Density-matrix bounds for NSe as its bond stretches, (7e, 6o)

The bond length is set to r = 1.4, 1.64, 2, 2.4, 2.8, 3.3 and 4.1 Å. At each point H is the Coulomb Hamiltonian of 7 electrons in the 6 natural orbitals of a ²B₂ CASSCF/def2-SVP solution, with 17 inner orbitals (10 a₁, 1 a₂, 3 b₁, 3 b₂) kept full. This finite model is defined by its integrals in double precision, and its lower bounds say nothing about the continuum.

Orbitals at 1.64 Å (C2v labels; main atomic weights):
1 (b₂): π; Se 4p 70%, N 2p 30%
2 (a₁): σ; N 2p 56%, Se 4p 40%
3 (b₁): π; Se 4p 56%, N 2p 43%
4 (b₂): π*; N 2p 69%, Se 4p 30%
5 (b₁): π*; N 2p 56%, Se 4p 44%
6 (a₁): σ*; Se 4p 46%, N 2p 29%

E(r) is H's lowest doublet eigenvalue, in millihartree (mEh) from −2453.840 hartree. The correlation energy will mean its depth below Φ, the high-spin determinant of these orbitals with most weight in that state. How do the lower bounds hold up along this path, and what do they prove about its shape?

Energy bounds are rounded outwards (lower ones down, upper ones up). The gaps and percentages that follow come from the printed numbers, and are rounded up where marked ≤.

⟨H⟩ is linear in the one- and two-electron density matrices (the moments), so its minimum under conditions that every state obeys is a lower bound, here certified in interval arithmetic. The minimizing moments are called the optimum. With annihilators a, occupations n = a†a and their total N, ⟨B†B⟩ ≥ 0 for any linear combination B of monomials aa (D), a†a† (Q) or a†a (G). For aaa (T1) or a†aa (T2), the three-electron terms cancel in ⟨B†B + BB†⟩ ≥ 0. With S_z = S = 1/2, the sum rules are ⟨X(N↑ − 4)⟩ = ⟨X(N↓ − 3)⟩ = ⟨XS₊⟩ = 0 for X = 1 or a†a.

Full CI gives the trial state Ψ (²B₂), which is numerically exact, so the gaps below are the lower bounds' own slack.
r | natural occupations | weight of Φ | correlation energy | E ≤
1.4 Å | 1.98 1.98 1.93 1.02 0.07 0.02 | 0.95 | 78.0 | −9.234
1.64 Å | 1.97 1.96 1.88 1.03 0.12 0.04 | 0.90 | 104 | −104.481
2 Å | 1.97 1.90 1.68 1.03 0.32 0.10 | 0.76 | 153 | −73.222
2.4 Å | 1.99 1.69 1.30 1.01 0.70 0.31 | 0.45 | 231 | −33.914
2.8 Å | 2.00 1.40 1.11 1.00 0.89 0.60 | 0.26 | 321 | −22.726
3.3 Å | 2.00 1.19 1.04 1.00 0.96 0.81 | 0.18 | 406 | −19.915
4.1 Å | 2.00 1.05 1.01 1.00 0.99 0.95 | 0.14 | 484 | −19.095
At 2.4 Å, 2.8 Å, 3.3 Å and 4.1 Å, Φ is a poor reference. It may lie well above the Hartree–Fock determinant, which would make the relative gaps there look smaller.

Lower bounds, with each gap as a share of the correlation energy:
r | DQ | DQG | DQG+T1 | DQG+T1+T2
1.4 Å | −290 (360%) | −12.46 (4.1%) | −11.26 (2.6%) | −9.427 (0.25%)
1.64 Å | −518 (398%) | −110.00 (5.3%) | −108.12 (3.5%) | −105.028 (0.53%)
2 Å | −718 (421%) | −85.47 (8.0%) | −80.11 (4.5%) | −75.002 (1.2%)
2.4 Å | −889 (370%) | −44.95 (4.8%) | −39.61 (2.5%) | −35.418 (0.65%)
2.8 Å | −1009 (307%) | −27.37 (1.4%) | −24.104 (0.43%) | −23.001 (0.086%)
3.3 Å | −1108 (268%) | −20.997 (0.27%) | −20.029 (0.028%) | −19.944 (0.0071%)
4.1 Å | −1212 (246%) | −19.179 (0.017%) | −19.100 (0.0010%) | −19.096 (≤ 0.00021%)
mean seconds | 0.05 | 0.09 | 0.2 | 0.9

Next is the DQG optimum, uncertified. An eigenvalue is the least value of a condition's mean square over B with coefficients of norm 1 (– if above −10⁻⁵). At 2 Å, 2.4 Å and 2.8 Å another doublet is so close that the optimum may resemble a mixture of states.
r | DQG gap | largest difference from Ψ's occupations | T1 eigenvalue | T2 eigenvalue | gap closed by T1
1.4 Å | 3.226 | 0.0095 | −0.0034 | −0.0048 | 37%
1.64 Å | 5.519 | 0.033 | −0.0064 | −0.0091 | 34%
2 Å | 12.248 | 0.19 | −0.021 | −0.028 | 44%
2.4 Å | 11.036 | 0.38 | −0.030 | −0.040 | 48%
2.8 Å | 4.644 | 0.17 | −0.042 | −0.069 | 70%
3.3 Å | 1.082 | 0.040 | −0.040 | −0.066 | 89%
4.1 Å | 0.084 | 0.011 | −0.068 | −0.12 | 94%

At 1.64 Å, Ψ has the leading weights |222100⟩ 0.904, |220120⟩ 0.035, |121210⟩ 0.021 (digits are occupations of that point's natural orbitals, in order). The DQG optimum violates T2, for example on orbitals 2 [σ], 4 [π*] and 6 [σ*]. For B = a†₄↓a₆↑a₂↑ (braces are anticommutators), {B†, B} = n₂↑(1−n₄↓)n₆↑ + (1−n₂↑)n₄↓(1−n₆↑) = n₄↓ − n₂↑n₄↓ + n₂↑n₆↑ − n₄↓n₆↑ has the mean 0.001 in Ψ, but −0.003 in that optimum. Alone, this inequality gives E ≥ −109.93, closing 1.3% of the gap.

That optimum also violates T1, for example on orbitals 3 [π] and 5 [π*]. For B = a₅↓a₅↑a₃↓, {B†, B} = n₃↓n₅↑n₅↓ + (1−n₃↓)(1−n₅↑)(1−n₅↓) = 1 − n₃↓ − n₅↑ − n₅↓ + n₃↓n₅↑ + n₃↓n₅↓ + n₅↑n₅↓ has the mean 0.002 in Ψ, but −0.004 in that optimum. Alone, this inequality gives E ≥ −109.97, closing 0.5% of the gap.

At 2 Å, where the DQG gap is largest in mEh, Ψ has the leading weights |222100⟩ 0.759, |220120⟩ 0.096, |221110⟩ 0.052. The DQG optimum violates T1, for example on orbitals 1 [Se 4pπ] and 4 [N 2pπ]. For B = a₄↓a₄↑a₁↓, {B†, B} = n₁↓n₄↑n₄↓ + (1−n₁↓)(1−n₄↑)(1−n₄↓) = 1 − n₁↓ − n₄↑ − n₄↓ + n₁↓n₄↑ + n₁↓n₄↓ + n₄↑n₄↓ has the mean 0.003 in Ψ, but −0.017 in that optimum. Alone, this inequality gives E ≥ −84.92, closing 4.5% of the gap.

That optimum also violates T2, for example on orbitals 3 [π], 4 [N 2pπ] and 5 [π*]. For B = a†₄↑a₅↓a₃↓, {B†, B} = n₃↓(1−n₄↑)n₅↓ + (1−n₃↓)n₄↑(1−n₅↓) = n₄↑ − n₃↓n₄↑ + n₃↓n₅↓ − n₄↑n₅↓ has the mean 0.007 in Ψ, but −0.020 in that optimum. Alone, this inequality gives E ≥ −85.14, closing 2.7% of the gap.

At 4.1 Å, Ψ has the leading weights |211111⟩ 0.166, |222100⟩ 0.137, |220120⟩ 0.134. The DQG optimum violates T1, for example on orbitals 2 [σ], 3 [π], 5 [π*] and 6 [σ*]. Take B₁ = a₅↑a₂↓a₂↑ and B₂ = a₆↓a₃↑a₂↑.
rounded mean of | Ψ | DQG
{B₁†, B₁} = n₂↑n₂↓n₅↑ + (1−n₂↑)(1−n₂↓)(1−n₅↑) = 1 − n₂↑ − n₂↓ − n₅↑ + n₂↑n₂↓ + n₂↑n₅↑ + n₂↓n₅↑ | 0.339 | 0.433
{B₂†, B₂} = n₂↑n₃↑n₆↓ + (1−n₂↑)(1−n₃↑)(1−n₆↓) | 0.055 | 0.021
{B₁†, B₂} = [n₂↑ + (1−n₂↑)]a†₂↓a†₅↑a₆↓a₃↑ = a†₂↓a†₅↑a₆↓a₃↑ | −0.111 | −0.148
In the last column the cross term's size exceeds the Cauchy–Schwarz limit √(0.433×0.021) = 0.095. For B = B₁ + 3B₂, ⟨B†B + BB†⟩ = 0.433 + 9×0.021 − 6×0.148 = −0.266, against 0.168 in Ψ. Alone, this 2×2 block gains next to nothing.

One point's lower bound and another's upper bound enclose E(4.1 Å) − E(1.64 Å), which the trial energies put at 85.386.
conditions | at least | at most | width over that
DQG | −19.179 − (−104.481) = 85.302 | −19.095 − (−110.00) = 90.905 | 6.6%
DQG+T1 | −19.100 − (−104.481) = 85.381 | −19.095 − (−108.12) = 89.025 | 4.3%
DQG+T1+T2 | −19.096 − (−104.481) = 85.385 | −19.095 − (−105.028) = 85.933 | 0.64%
DQG proves that 1.64 Å is the lowest of these points in this orbital space, whereas DQ cannot rule out 1.4 Å, 2 Å, 2.4 Å, 2.8 Å, 3.3 Å or 4.1 Å.